Staging in an intercalation compound, with V₄, V₅, V₆, V₇, V₈, W and μ

Each gallery of an infinite layered host is empty or full, n = 0 or 1, and full galleries must be at least 4 apart. The energy is the sum over i of w = V₄nᵢ₋₄nᵢ + V₅nᵢ₋₅nᵢ + V₆nᵢ₋₆nᵢ + V₇nᵢ₋₇nᵢ + V₈nᵢ₋₈nᵢ + Wnᵢ₋₈nᵢ₋₄nᵢ − μnᵢ. Bound the least energy per gallery, E₀, over all sequences, for (V₄, V₅, V₆, V₇, V₈, W, μ) = (2, 2, 2, 2, 2, −1, 1), (3, 2, 1, 1, 1, 1, 3) and (1, 2, 2, −2, 2, 2, 5).

A sequence is a walk v → v′ on 19 states, the last eight symbols, and w(x) is the cost of appending x, with × if that is forbidden. For any function u, u(v′) − u(v) telescopes, so E₀ ≥ min [w + u(v′) − u(v)] over all steps. Any cycle's mean cost is an upper bound, and the best u reaches the minimum mean cycle.

For (2, 2, 2, 2, 2, −1, 1), no step is cheaper than appending 1 to 00000000, so E₀ ≥ −1.

v | w(0) | w(1)
00000000 | 0 | −1
00000001 | 0 | ×
00000010 | 0 | ×
00000100 | 0 | ×
00001000 | 0 | 1
00010000 | 0 | 1
00010001 | 0 | ×
00100000 | 0 | 1
00100001 | 0 | ×
00100010 | 0 | ×
01000000 | 0 | 1
01000001 | 0 | ×
01000010 | 0 | ×
01000100 | 0 | ×
10000000 | 0 | 1
10000001 | 0 | ×
10000010 | 0 | ×
10000100 | 0 | ×
10001000 | 0 | 2

Write the state as abdegmqr. A linear program finds the best polynomial u of each degree.
Karp's algorithm finds the cycle (000000001), which gives E₀ ≤ −1/9. Gaps are relative to the full range of the energy per gallery, from the minimum to the maximum mean cycle, 11/18.
Degree 1, 8 coefficients: u = (g + 2m + 3q + 4r)/5 gives E₀ ≥ −1/5, a gap of 15%.
Degree 2, 18 coefficients: u = (a + 2b + 3d + 4e + 5g + 6m + 7q + 8r − 14ag − 15am − 16aq − 17ar − 15bm − 16bq − 17br − 16dq − 17dr − 17er)/9 gives E₀ ≥ −1/9. Then no excess Δ = w + u(v′) − u(v) + 1/9 is negative:

v | u | Δ(0) | Δ(1)
00000000 | 0 | 1/9 | 0
00000001 | 8/9 | 0 | ×
00000010 | 7/9 | 0 | ×
00000100 | 2/3 | 0 | ×
00001000 | 5/9 | 0 | 0
00010000 | 4/9 | 0 | 0
00010001 | −5/9 | 0 | ×
00100000 | 1/3 | 0 | 0
00100001 | −2/3 | 0 | ×
00100010 | −2/3 | 0 | ×
01000000 | 2/9 | 0 | 0
01000001 | −7/9 | 0 | ×
01000010 | −7/9 | 0 | ×
01000100 | −7/9 | 0 | ×
10000000 | 1/9 | 0 | 17/9
10000001 | −8/9 | 16/9 | ×
10000010 | −8/9 | 5/3 | ×
10000100 | −8/9 | 14/9 | ×
10001000 | −8/9 | 13/9 | 22/9

Δ vanishes along 00000001 → 00000010 → 00000100 → 00001000 → 00010000 → 00100000 → 01000000 → 10000000 → 00000000 → 00000001, which repeats (000000001), which is stage 9, so E₀ = −μ/9 = −1/9. No other cycle ties. A cheapest fault, …(000000001) 0000000001 (000000001)…, pays 1/9 on 00000000 → 00000000. Now vary μ alone. As E₀ is concave, certificates at the crossings and limits (not shown) prove the whole table.

a ground state | E₀ | range
(0) | 0 | μ ≤ 0
(000000001) | −μ/9 | 0 ≤ μ ≤ 18/5
(0000000010001) | (2 − 2μ)/13 | 18/5 ≤ μ ≤ 17/4
(000010001) | (4 − 2μ)/9 | 17/4 ≤ μ ≤ 11
(0001) | (3 − μ)/4 | μ ≥ 11

For (3, 2, 1, 1, 1, 1, 3), no step is cheaper than appending 1 to 00000000, so E₀ ≥ −3.

v | w(0) | w(1)
00000000 | 0 | −3
00000001 | 0 | ×
00000010 | 0 | ×
00000100 | 0 | ×
00001000 | 0 | 0
00010000 | 0 | −1
00010001 | 0 | ×
00100000 | 0 | −2
00100001 | 0 | ×
00100010 | 0 | ×
01000000 | 0 | −2
01000001 | 0 | ×
01000010 | 0 | ×
01000100 | 0 | ×
10000000 | 0 | −2
10000001 | 0 | ×
10000010 | 0 | ×
10000100 | 0 | ×
10001000 | 0 | 2

Karp's algorithm finds the cycle (000001), which gives E₀ ≤ −1/3. Gaps are relative to the full range, 5/6.
Degree 1, 8 coefficients: u = (3g + 6m + 9q + 12r)/5 gives E₀ ≥ −3/5, a gap of 32%.
Degree 2, 18 coefficients: u = (a + 2b + 3d + 4e + 5g + 6m + 7q + 8r − 5ag − 3am − aq − 2ar − 6bm − 4bq − 2br − 7dq − 5dr − 8er)/3 gives E₀ ≥ −1/3. Then no excess Δ = w + u(v′) − u(v) + 1/3 is negative:

v | u | Δ(0) | Δ(1)
00000000 | 0 | 1/3 | 0
00000001 | 8/3 | 0 | ×
00000010 | 7/3 | 0 | ×
00000100 | 2 | 0 | ×
00001000 | 5/3 | 0 | 0
00010000 | 4/3 | 0 | 0
00010001 | 4/3 | 0 | ×
00100000 | 1 | 0 | 0
00100001 | 2 | 0 | ×
00100010 | 1 | 0 | ×
01000000 | 2/3 | 0 | 0
01000001 | 8/3 | 0 | ×
01000010 | 5/3 | 0 | ×
01000100 | 2/3 | 0 | ×
10000000 | 1/3 | 0 | 2/3
10000001 | 7/3 | 1/3 | ×
10000010 | 7/3 | 0 | ×
10000100 | 4/3 | 2/3 | ×
10001000 | 1/3 | 4/3 | 10/3

Δ vanishes along 01000001 → 10000010 → 00000100 → 00001000 → 00010000 → 00100000 → 01000001, which repeats (000001), which is stage 6, so E₀ = (V₆ − μ)/6 = −1/3. Other cycles, such as (000000001), have no excess either. In all, 12 steps on 11 states lie on such cycles. The largest eigenvalue of their adjacency matrix is the root 1.0983 of x⁹ − x³ − 1, whose logarithm, 0.094, is the residual entropy per gallery. Now vary μ alone.

a ground state | E₀ | range
(0) | 0 | μ ≤ 0
(000000001) | −μ/9 | 0 ≤ μ ≤ 3
(000001) | (1 − μ)/6 | 3 ≤ μ ≤ 7
(000010001) | (5 − 2μ)/9 | 7 ≤ μ ≤ 25
(0001) | (5 − μ)/4 | μ ≥ 25

For (1, 2, 2, −2, 2, 2, 5), no step is cheaper than appending 1 to 01000000, so E₀ ≥ −2 − 5 = −7.

v | w(0) | w(1)
00000000 | 0 | −5
00000001 | 0 | ×
00000010 | 0 | ×
00000100 | 0 | ×
00001000 | 0 | −4
00010000 | 0 | −3
00010001 | 0 | ×
00100000 | 0 | −3
00100001 | 0 | ×
00100010 | 0 | ×
01000000 | 0 | −7
01000001 | 0 | ×
01000010 | 0 | ×
01000100 | 0 | ×
10000000 | 0 | −3
10000001 | 0 | ×
10000010 | 0 | ×
10000100 | 0 | ×
10001000 | 0 | 0

Karp's algorithm finds the cycle (0000001), which gives E₀ ≤ −1. Gaps are relative to the full range, 1.
Degree 1, 8 coefficients: u = (7m + 14q + 20r − 8b − 8d − 7e)/5 gives E₀ ≥ −7/5, a gap of 40%.
Degree 2, 18 coefficients: u = a − b + e + 2g + 3m + 4q + 4r − ag − 2am − 3aq + bm gives E₀ ≥ −1. Then no excess Δ = w + u(v′) − u(v) + 1 is negative:

v | u | Δ(0) | Δ(1)
00000000 | 0 | 1 | 0
00000001 | 4 | 1 | ×
00000010 | 4 | 0 | ×
00000100 | 3 | 0 | ×
00001000 | 2 | 0 | 0
00010000 | 1 | 0 | 1
00010001 | 5 | 0 | ×
00100000 | 0 | 0 | 1
00100001 | 4 | 0 | ×
00100010 | 4 | 0 | ×
01000000 | −1 | 3 | 0
01000001 | 3 | 0 | ×
01000010 | 3 | 0 | ×
01000100 | 3 | 0 | ×
10000000 | 1 | 0 | 1
10000001 | 5 | 0 | ×
10000010 | 2 | 2 | ×
10000100 | 2 | 1 | ×
10001000 | 2 | 0 | 4

Δ vanishes along 10000001 → 00000010 → 00000100 → 00001000 → 00010000 → 00100000 → 01000000 → 10000001, which repeats (0000001), which is stage 7, so E₀ = (V₇ − μ)/7 = −1. Other cycles, such as (00000010001), have no excess either. In all, 12 steps on 11 states lie on such cycles. The largest eigenvalue of their adjacency matrix is the root 1.0815 of x⁹ + x⁸ − x⁶ − x⁵ + x³ − x − 1, whose logarithm, 0.078, is the residual entropy per gallery. Now vary μ alone.

a ground state | E₀ | range
(0) | 0 | μ ≤ −2
(0000001) | (−2 − μ)/7 | −2 ≤ μ ≤ 5
(00000010001) | (−1 − 2μ)/11 | 5 ≤ μ ≤ 21/2
(000010001) | (3 − 2μ)/9 | 21/2 ≤ μ ≤ 33
(0001) | (5 − μ)/4 | μ ≥ 33